The kinetic energy of AsH₄⁺ from energy bounds alone

AsH₄⁺ is a regular tetrahedron with twofold axes x, y and z. It has As–H = 1.50 Å. Ĥ is the Coulomb Hamiltonian of 8 electrons (28 more are frozen) in 8 orbitals: 4a₁² 4t₂⁶ of Hartree–Fock (RHF) in cc-pVDZ, and the 4 virtual combinations closest to the STO-3G space. Its rounded integrals define a finite-basis problem, not the continuum one. Energies are in mEh, with totals counted from E(RHF) = −2236.203 Eh. The Fock levels are 4a₁ −1139 (67% on As), 4t₂ −796 (53% on H), 5a₁ 77 (68% on H) and 5t₂ 118 (53% on As). Percentages are uncertified weights of orbitals on sets of like atoms and, below, of vectors in excitations i → a of the RHF determinant (only the largest are listed).

ψ is the lowest of 468 ¹A states (in D₂), and A is the kinetic energy, ½Σp² over the 8 active electrons (in Eh). Operators are projected on these states. Enclose ⟨A⟩ in ψ from the concavity of the lowest energy of Ĥ + λA, using a sharp floor under the second level and these trial states, found anew at each λ in fixed orbitals: configuration interaction truncated by excitation rank. Bounds are rounded outwards. Widths are taken from the printed bounds; other table entries, intermediate steps and diagnostics use unrounded values.

As exceptions, the worked example's bounds on ⟨A⟩, its δ, each λ* and ratios quoted in the text come from the printed numbers. The Ritz bound U is rounded up, and Temple's L down.

Shell by shell, RHF gives 2×2.000 (4a₁) + 6×1.348 (4t₂) ≈ 12.09. A's spectrum lies between A₋ = 7.2 and A₊ = 24.9. With ψ as a trial state, the lowest ¹A level of Ĥ + λ(A − 12.1) obeys E₀(λ) ≤ E₀(0) + λ(⟨A⟩ − 12.1). So ⟨A⟩ is enclosed by a Ritz bound U ≥ E₀(0) and Temple's L = E − σ²/(β − E) ≤ E₀(±λ), where E and σ are a trial state's mean energy and spread. β is the second level (at λ = 0, 86% 4t₂ → 5t₂) rounded down, and is proved by an untimed Cholesky factorization after lifting the lowest state. λ is in mEh per Eh.

CISDT (149 functions) has U = −58.18. At λ = 50, L = −72.312 − 58.084²/(581 + 72.312) ≈ −77.48, so ⟨A⟩ ≥ 12.1 + (−77.48 + 58.18)/50 ≈ 11.71. At λ = −50, L = −80.679 − 64.102²/(440 + 80.679) ≈ −88.58, so ⟨A⟩ ≤ 12.1 + (−58.18 + 88.58)/50 ≈ 12.71.
λ | E | σ | β | L | ⟨A⟩
−200 | −423.04 | 64.7 | −42 | −434.02 | ≤ 13.98
−100 | −144.83 | 57.7 | 321 | −151.97 | ≤ 13.04
−50 | −80.68 | 64.1 | 440 | −88.58 | ≤ 12.71
−20 | −62.50 | 66.8 | 495 | −70.52 | ≤ 12.72
−10 | −59.59 | 66.9 | 511 | −67.44 | ≤ 13.03
0 | −58.19 | 66.5 | 525 | −65.77 | –
10 | −58.25 | 65.6 | 539 | −65.45 | ≥ 11.37
20 | −59.73 | 64.2 | 551 | −66.49 | ≥ 11.68
50 | −72.31 | 58.1 | 581 | −77.48 | ≥ 11.71
100 | −117.99 | 45.8 | 609 | −120.88 | ≥ 11.47
200 | −286.94 | 40.7 | 599 | −288.81 | ≥ 10.94

Summed over excited states, the uncertified curvature −E₀″(0) is χ = 2×1.33²/674 (80% 4t₂ → 5t₂) + 2×1.81²/841 (55% 4a₁ → 5a₁) + 2×0.676²/943 (71% 4t₂² → 5t₂²) + … ≈ 0.0144. If the uncertainty δ = U − L(0) = 7.59 and χ stayed constant, ±λ would give a width of 2δ/λ + χλ, which is least, 0.94, at λ* = √(15.18/0.0144) ≈ 32. Of the actual 1.0, rounding aside, about 73% comes from curvature, 20% from the errors of L and the rest from the error of U. Upper bounds E cannot replace L: doing so at λ = ±0.5 would claim [12.1627, 12.1700], and miss the true 12.1740.

For each trial space, trying round λ in a range set by λ*, the excitation gap and A's spread, and with the width in units of 0.0874, the distance from RHF's 12.0866 to the uncertified true 12.1740:
trial | dimension | ms each | δ | λ* | best λ tried | lower | upper | width
RHF | 1 | <0.1 | 140 | 140 | 100, −50 | 9.6 | 16.4 | 78
CISD | 45 | 0.7 | 9.0 | 35 | 50, −20 | 11.6 | 12.9 | 15
CISDT | 149 | 1 | 7.6 | 32 | ±50 | 11.71 | 12.71 | 11
CISDTQ | 319 | 5 | 0.19 | 5.1 | ±5 | 12.10 | 12.25 | 1.7
CISDTQ5 | 423 | 10 | 0.12 | 4.1 | ±5 | 12.11 | 12.24 | 1.5
CISDTQ56 | 463 | 11 | 0.00081 | 0.34 | ±0.5 | 12.168 | 12.180 | 0.14

From CISDT to CISDTQ56, δ shrinks 9400-fold and the width 83-fold. The RHF value, 12.0866, is first excluded by CISDTQ, and CISDTQ56 proves that correlation in this space raises ⟨A⟩ by 0.081 to 0.094 Eh. Of the uncertified shift, 0.087, changes of occupation (chiefly 4a₁ −0.013, 4t₂ −0.087, 5a₁ +0.031 and 5t₂ +0.068) supply 0.103. The other −0.016 is off-diagonal, A_pq times the density matrix, with its largest terms from 4t₂–5t₂ (6×0.857×(−0.00387) ≈ −0.020) and 4a₁–5a₁ (2×1.22×0.00166 ≈ 0.0041).

Varying As–H, with new orbitals but λ kept near its best value above, CISDTQ56 gives:
As–H | RHF value | β − U | δ | λ | lower | upper
1.30 Å | 13.943 | 708 | 0.00018 | ±0.2 | 14.0296 | 14.0342
1.50 Å | 12.087 | 585 | 0.00081 | ±0.5 | 12.168 | 12.180
1.80 Å | 10.678 | 404 | 0.0090 | ±1 | 10.757 | 10.789
2.00 Å | 10.225 | 294 | 0.039 | ±2 | 10.302 | 10.365
2.40 Å | 9.821 | 136 | 0.42 | ±2 | 9.79 | 10.24

So ⟨A⟩ falls at each step from 1.30 Å to 2.40 Å.